Testing 13 moments of four fermion modes

The c are fermion operators, and n = c†c. Does any state have these means?
  (a) ⟨n₂⟩ = 0.3, ⟨n₃⟩ = 0.55, ⟨n₄⟩ = 0.5, ⟨n₁n₃⟩ = 0.35, ⟨n₁n₄⟩ = 0.4, ⟨n₂n₄⟩ = 0.25, ⟨c†₂c₄⟩ = 0.25, ⟨c†₃c₄⟩ = −0.35, ⟨n₁c†₃c₄⟩ = −0.3, ⟨n₂c†₁c₃⟩ = −0.1, ⟨n₂c†₁c₄⟩ = 0.1, ⟨n₄c†₁c₂⟩ = −0.1, ⟨c†₁c†₄c₃c₂⟩ = 0.2
  (b) ⟨n₂⟩ = 0.2, ⟨n₃⟩ = 0.95, ⟨n₄⟩ = 0.7, ⟨n₁n₃⟩ = 0.55, ⟨n₁n₄⟩ = 0.1, ⟨n₂n₄⟩ = 0.05, ⟨c†₂c₄⟩ = 0.15, ⟨c†₃c₄⟩ = 0.15, ⟨n₁c†₃c₄⟩ = −0.2, ⟨n₂c†₁c₃⟩ = −0.2, ⟨n₂c†₁c₄⟩ = 0.2, ⟨n₄c†₁c₂⟩ = −0.2, ⟨c†₁c†₄c₃c₂⟩ = 0
  (c) ⟨n₂⟩ = 0.5, ⟨n₃⟩ = 0.7, ⟨n₄⟩ = 0.6, ⟨n₁n₃⟩ = 0.2, ⟨n₁n₄⟩ = 0.1, ⟨n₂n₄⟩ = 0.5, ⟨c†₂c₄⟩ = −0.2, ⟨c†₃c₄⟩ = −0.4, ⟨n₁c†₃c₄⟩ = 0, ⟨n₂c†₁c₃⟩ = 0, ⟨n₂c†₁c₄⟩ = 0.2, ⟨n₄c†₁c₂⟩ = 0, ⟨c†₁c†₄c₃c₂⟩ = 0
  (d) ⟨n₂⟩ = 0.7, ⟨n₃⟩ = 0.7, ⟨n₄⟩ = 0.15, ⟨n₁n₃⟩ = 0.2, ⟨n₁n₄⟩ = 0.05, ⟨n₂n₄⟩ = 0.05, ⟨c†₂c₄⟩ = −0.05, ⟨c†₃c₄⟩ = 0.25, ⟨n₁c†₃c₄⟩ = 0.1, ⟨n₂c†₁c₃⟩ = −0.3, ⟨n₂c†₁c₄⟩ = −0.1, ⟨n₄c†₁c₂⟩ = 0.05, ⟨c†₁c†₄c₃c₂⟩ = 0.15

(a) For A = x₁·c†₁c₃ + x₂·c†₁c₄ + x₃·n₂ + x₄·c†₂c₄ with real x, every state has ⟨A†A⟩ = xᵀMx ≥ 0 (the G condition). Here Mᵢⱼ is the real part of ⟨Oᵢ†Oⱼ⟩, for the operators O in A. The given means are real, so the adjoint of each operator has the same mean:
  M₁₁ = ⟨n₃⟩ − ⟨n₁n₃⟩; M₁₂ = ⟨c†₃c₄⟩ − ⟨n₁c†₃c₄⟩; M₁₃ = ⟨n₂c†₁c₃⟩; M₁₄ = −⟨c†₁c†₄c₃c₂⟩
  M₂₂ = ⟨n₄⟩ − ⟨n₁n₄⟩; M₂₃ = ⟨n₂c†₁c₄⟩; M₂₄ = −⟨n₄c†₁c₂⟩
  M₃₃ = ⟨n₂⟩; M₃₄ = ⟨c†₂c₄⟩
  M₄₄ = ⟨n₄⟩ − ⟨n₂n₄⟩
With the given numbers, M = [[0.2, −0.05, −0.1, −0.2], [−0.05, 0.1, 0.1, 0.1], [−0.1, 0.1, 0.3, 0.25], [−0.2, 0.1, 0.25, 0.25]]. No principal 2 × 2 minor is negative. Completing squares,
  20xᵀMx = (1/2)(−x₁ + 2x₂ + 2x₃ + 2x₄)² + 3(−x₁ + x₃ + x₄)² + (1/2)(x₁ + 4x₃)² − 7x₃².

The squared forms are independent, so a negative coefficient makes xᵀMx negative for some x, and no state has these means. For example, A = −n₂ + c†₁c₃ + 2c†₂c₄ demands ⟨n₂⟩ + ⟨n₃⟩ + 4⟨n₄⟩ − 4⟨c†₂c₄⟩ − ⟨n₁n₃⟩ − 4⟨n₂n₄⟩ − 2⟨n₂c†₁c₃⟩ − 4⟨c†₁c†₄c₃c₂⟩ ≥ 0, but 0.3 + 0.55 + 4·0.5 − 4·0.25 − 0.35 − 4·0.25 − 2·(−0.1) − 4·0.2 = −0.1.

(b) With the given numbers, M = [[0.4, 0.35, −0.2, 0], [0.35, 0.6, 0.2, 0.2], [−0.2, 0.2, 0.2, 0.15], [0, 0.2, 0.15, 0.65]]. Completing squares,
  20xᵀMx = (1/8)(8x₁ + 7x₂ − 4x₃)² + (1/8)(15x₂ + 4x₃ + 6x₄)² + (1/136)(−29x₂ + 34x₄)² − (3867/136)x₂².

No state has these means: A = n₂ + c†₁c₃ − c†₁c₄ demands ⟨n₂⟩ + ⟨n₃⟩ + ⟨n₄⟩ − 2⟨c†₃c₄⟩ − ⟨n₁n₃⟩ − ⟨n₁n₄⟩ + 2⟨n₁c†₃c₄⟩ + 2⟨n₂c†₁c₃⟩ − 2⟨n₂c†₁c₄⟩ ≥ 0, but 0.2 + 0.95 + 0.7 − 2·0.15 − 0.55 − 0.1 + 2·(−0.2) + 2·(−0.2) − 2·0.2 = −0.3.

(c) With the given numbers, M = [[0.5, −0.4, 0, 0], [−0.4, 0.5, 0.2, 0], [0, 0.2, 0.5, −0.2], [0, 0, −0.2, 0.1]]. Completing squares,
  10xᵀMx = (−2x₃ + x₄)² + (2x₂ + x₃)² + (−4x₁ + x₂)² − 11x₁².

No state has these means: A = −n₂ + c†₁c₃ + c†₁c₄ − 2c†₂c₄ demands ⟨n₂⟩ + ⟨n₃⟩ + 5⟨n₄⟩ + 4⟨c†₂c₄⟩ + 2⟨c†₃c₄⟩ − ⟨n₁n₃⟩ − ⟨n₁n₄⟩ − 4⟨n₂n₄⟩ − 2⟨n₁c†₃c₄⟩ − 2⟨n₂c†₁c₃⟩ − 2⟨n₂c†₁c₄⟩ + 4⟨n₄c†₁c₂⟩ + 4⟨c†₁c†₄c₃c₂⟩ ≥ 0, but 0.5 + 0.7 + 5·0.6 + 4·(−0.2) + 2·(−0.4) − 0.2 − 0.1 − 4·0.5 − 2·0.2 = −0.1.

(d) With the given numbers, M = [[0.5, 0.15, −0.3, −0.15], [0.15, 0.1, −0.1, −0.05], [−0.3, −0.1, 0.7, −0.05], [−0.15, −0.05, −0.05, 0.1]]. Completing squares,
  20xᵀMx = (1/2)(3x₁ + 2x₂ − 2x₃ − x₄)² + (1/6)(−3x₁ − 4x₃ + 3x₄)² + (1/4)(4x₁ − 5x₃)² + (37/12)x₃².

No square has a negative coefficient, which proves nothing by itself. But the means are those of 2|1100⟩ + 2|1010⟩ + |1001⟩ + 3|0110⟩ + |0101⟩ + |0011⟩ (created in the order of the modes), of squared norm 20.